Is the CCSD density matrix that of any state? Triacetylene (C₆H₂) with C3–C4 at 2.4 Å, (6e, 6o)

The model geometry is linear, with these bond lengths in Å: C1–C2, C5–C6 1.21; C2–C3, C4–C5 1.35; C3–C4 1.22; C1–H1, C6–H2 1.05. From there C3–C4 is set to 2.4 Å, the pieces moving rigidly. H is the Coulomb Hamiltonian of 6 electrons in the 6 natural orbitals of a ¹Ag CASSCF/6-31G solution, with 16 inner orbitals (6 ag, 1 b₂g, 1 b₃g, 6 b₁u, 1 b₂u, 1 b₃u) kept full. This finite model is defined by its integrals in double precision, and its lower bounds say nothing about the continuum.

Orbitals (D2h labels; main atomic weights):
1 (ag): σ(C3–C4); C3/C4 2p 53%, C3/C4 2s 46%
2 (b₂u), 3 (b₃u): π(C3–C4); C3/C4 2p 88%, C1/C6 2p 12%
4 (b₂g), 5 (b₃g): π*(C3–C4); C3/C4 2p 86%, C1/C6 2p 14%
6 (b₁u): σ*(C3–C4); C3/C4 2s 52%, C3/C4 2p 45%

The determinant Φ with occupations |222000⟩ lies at −227.4461 hartree. E is H's lowest singlet eigenvalue, in millihartree (mEh) from there, and −E will be called the correlation energy. Which positivity conditions do the CCSD moments break, and does that take the CCSD energy below E?

Energy bounds are rounded outwards (lower ones down, upper ones up), and the Hartree–Fock, MP2, CCSD and CCSD(T) energies towards E. The bounds' gaps, and the percentages that follow, come from the printed numbers.

⟨H⟩ is linear in the one- and two-electron density matrices (the moments), so its minimum under conditions that every state obeys is a lower bound, here certified in interval arithmetic. The minimizing moments are called the optimum. With annihilators a, occupations n = a†a and their total N, ⟨B†B⟩ ≥ 0 for any linear combination B of monomials aa (D), a†a† (Q) or a†a (G). For aaa (T1) or a†aa (T2), the three-electron terms cancel in ⟨B†B + BB†⟩ ≥ 0. The moments are spin-invariant, and obey the sum rules ⟨X(N − 6)⟩ = ⟨XS_z⟩ = 0 for X = 1 or a†a.

Full CI (32 ¹Ag functions) gives a state Ψ with the leading weights |222000⟩ 0.227, |211110⟩ 0.136, |220200⟩ 0.109, |202020⟩ 0.109, |121101⟩ 0.072, |112011⟩ 0.072. Ψ proves E ≤ −416.980 and is numerically exact, so a lower bound's gap to that is its own slack. MP2, CCSD (iterated from the CISD amplitudes) and CCSD(T) are floating-point values for the same H, on the restricted Hartree–Fock solution that Φ relaxes to. Its HOMO–LUMO gap is 0.21 hartree. In mEh from Φ, it lies at 0.000, MP2 at −470.371, CCSD at −528.655 and CCSD(T) at −528.655.

The CCSD moments are symmetrized matrix elements between its left (Λ) and right states. They obey the sum rules and give its energy, but since the two states differ, squares need not be positive. Like the optima, they are uncertified. In this selection, n with no arrow counts both spins, and S is an orbital's spin.
rounded mean of | Ψ | CCSD | DQG+T1+T2 | DQG
n₁ | 1.519 | 1.068 | 1.536 | 1.585
n₂, n₃ | 1.212 | 0.632 | 1.228 | 1.258
n₄, n₅ | 0.781 | 1.397 | 0.741 | 0.702
n₆ | 0.494 | 0.874 | 0.525 | 0.497
a†₅↑a†₅↓a₂↓a₂↑ | −0.342 | −0.308 | −0.337 | −0.277
a†₆↑a†₆↓a₁↓a₁↑ | −0.283 | −0.375 | −0.272 | −0.280
a†₆↑a†₆↓a₂↓a₂↑ | −0.033 | 0.166 | −0.043 | −0.137
S₂·S₃ | −0.089 | −0.187 | −0.086 | −0.116
S₂·S₄ | −0.075 | −0.379 | −0.068 | −0.162

An eigenvalue is the least value of a condition's mean square over B with coefficients of norm 1. For the CCSD moments:
condition | eigenvalue | its operator B
D | −0.57 | 0.59 a₃↓a₂↑ + 0.59 a₃↑a₂↓ + 0.39 a₅↓a₄↑ + 0.39 a₅↑a₄↓
Q | −0.59 | 0.60 a†₄↑a†₅↓ + 0.60 a†₄↓a†₅↑ + 0.38 a†₂↑a†₃↓ + 0.38 a†₂↓a†₃↑
G | −2.0 | 0.34 n₂↑ + 0.34 n₂↓ + 0.34 n₃↑ + 0.34 n₃↓ + 0.29 n₁↑ + …
T1 | −0.93 | 0.53 a₃↓a₂↑a₁↑ + 0.53 a₃↑a₂↓a₁↑ + 0.53 a₃↑a₂↑a₁↓ + 0.17 a₅↓a₄↑a₁↑ + 0.17 a₅↑a₄↓a₁↑ + …
T2 | −2.1 | 0.33 n₂↑a₆↑ + 0.33 n₃↑a₆↑ + 0.31 n₂↓a₆↑ + 0.31 n₃↓a₆↑ + 0.29 n₁↑a₆↑ + …

CCSD violates D, for example on orbitals 2, 3 [π(C3–C4)]. For B = a₃↑a₂↑, B†B = n₂↑n₃↑ has the mean 0.345 in Ψ, but −0.300 in CCSD.

CCSD violates Q, for example on orbitals 4, 5 [π*(C3–C4)]. For B = a†₄↑a†₅↑, B†B = (1−n₄↑)(1−n₅↑) = 1 − n₄↑ − n₅↑ + n₄↑n₅↑ has the mean 0.349 in Ψ, but −0.329 in CCSD.

CCSD violates G, for example on orbitals 2 [π(C3–C4)] and 4 [π*(C3–C4)]. For B = a†₄↑a₂↓, B†B = n₂↓(1−n₄↑) = n₂↓ − n₂↓n₄↑ has the mean 0.351 in Ψ, but −0.380 in CCSD.

CCSD violates T1, for example on orbitals 1 [σ(C3–C4)] and 2, 3 [π(C3–C4)]. For B = a₃↑a₂↑a₁↑ (braces are anticommutators), {B†, B} = n₁↑n₂↑n₃↑ + (1−n₁↑)(1−n₂↑)(1−n₃↑) = 1 − n₁↑ − n₂↑ − n₃↑ + n₁↑n₂↑ + n₁↑n₃↑ + n₂↑n₃↑ has the mean 0.267 in Ψ, but −0.667 in CCSD.

CCSD violates T2, for example on orbitals 1 [σ(C3–C4)] and 4, 5 [π*(C3–C4)]. For B = a†₁↓a₅↑a₄↑, {B†, B} = (1−n₁↓)n₄↑n₅↑ + n₁↓(1−n₄↑)(1−n₅↑) = n₁↓ − n₁↓n₄↑ − n₁↓n₅↑ + n₄↑n₅↑ has the mean 0.287 in Ψ, but −0.804 in CCSD.

The lower bounds L are:
conditions | L | gap over −E | seconds
DQ | −1823.041 | 337% | 0.02
DQG | −428.084 | 2.7% | 0.03
DQG+T1 | −422.022 | 1.2% | 0.05
DQG+T1+T2 | −418.709 | 0.41% | 0.1
Each comes with an identity ⟨H⟩ − L = a sum of squares, which holds for any moments that obey the sum rules. Split by condition, the certificates found give, in mEh:
certificate | moments | D | Q | G | T1 | T2 | rounding | ⟨H⟩ − L
DQ | Ψ | 701.462 | 704.598 | – | – | – | 0.001 | 1406.061
DQ | CCSD | 649.834 | 644.551 | – | – | – | 0.001 | 1294.386
DQG | Ψ | 1.205 | 3.060 | 6.838 | – | – | 0.001 | 11.104
DQG | CCSD | −37.136 | −9.788 | −53.649 | – | – | 0.002 | −100.571
DQG+T1 | Ψ | 0.535 | 0.613 | 1.517 | 2.376 | – | 0.001 | 5.042
DQG+T1 | CCSD | −23.229 | −47.466 | −41.633 | 5.693 | – | 0.002 | −106.633
DQG+T1+T2 | Ψ | 0.184 | 0.335 | 0.323 | 0.040 | 0.846 | 0.001 | 1.729
DQG+T1+T2 | CCSD | −30.140 | −44.065 | −25.582 | −1.557 | −8.604 | 0.002 | −109.946

DQG already shows that CCSD is below E, and DQG+T1+T2 puts it at least 109.946 mEh below (about 26% of −E). The most negative term of the DQG certificate is from G. DQG already shows that CCSD(T) is below E, and DQG+T1+T2 puts it at least 109.946 mEh below (about 26% of −E). DQG already shows that MP2 is below E, and DQG+T1+T2 puts it at least 51.662 mEh below (about 12% of −E).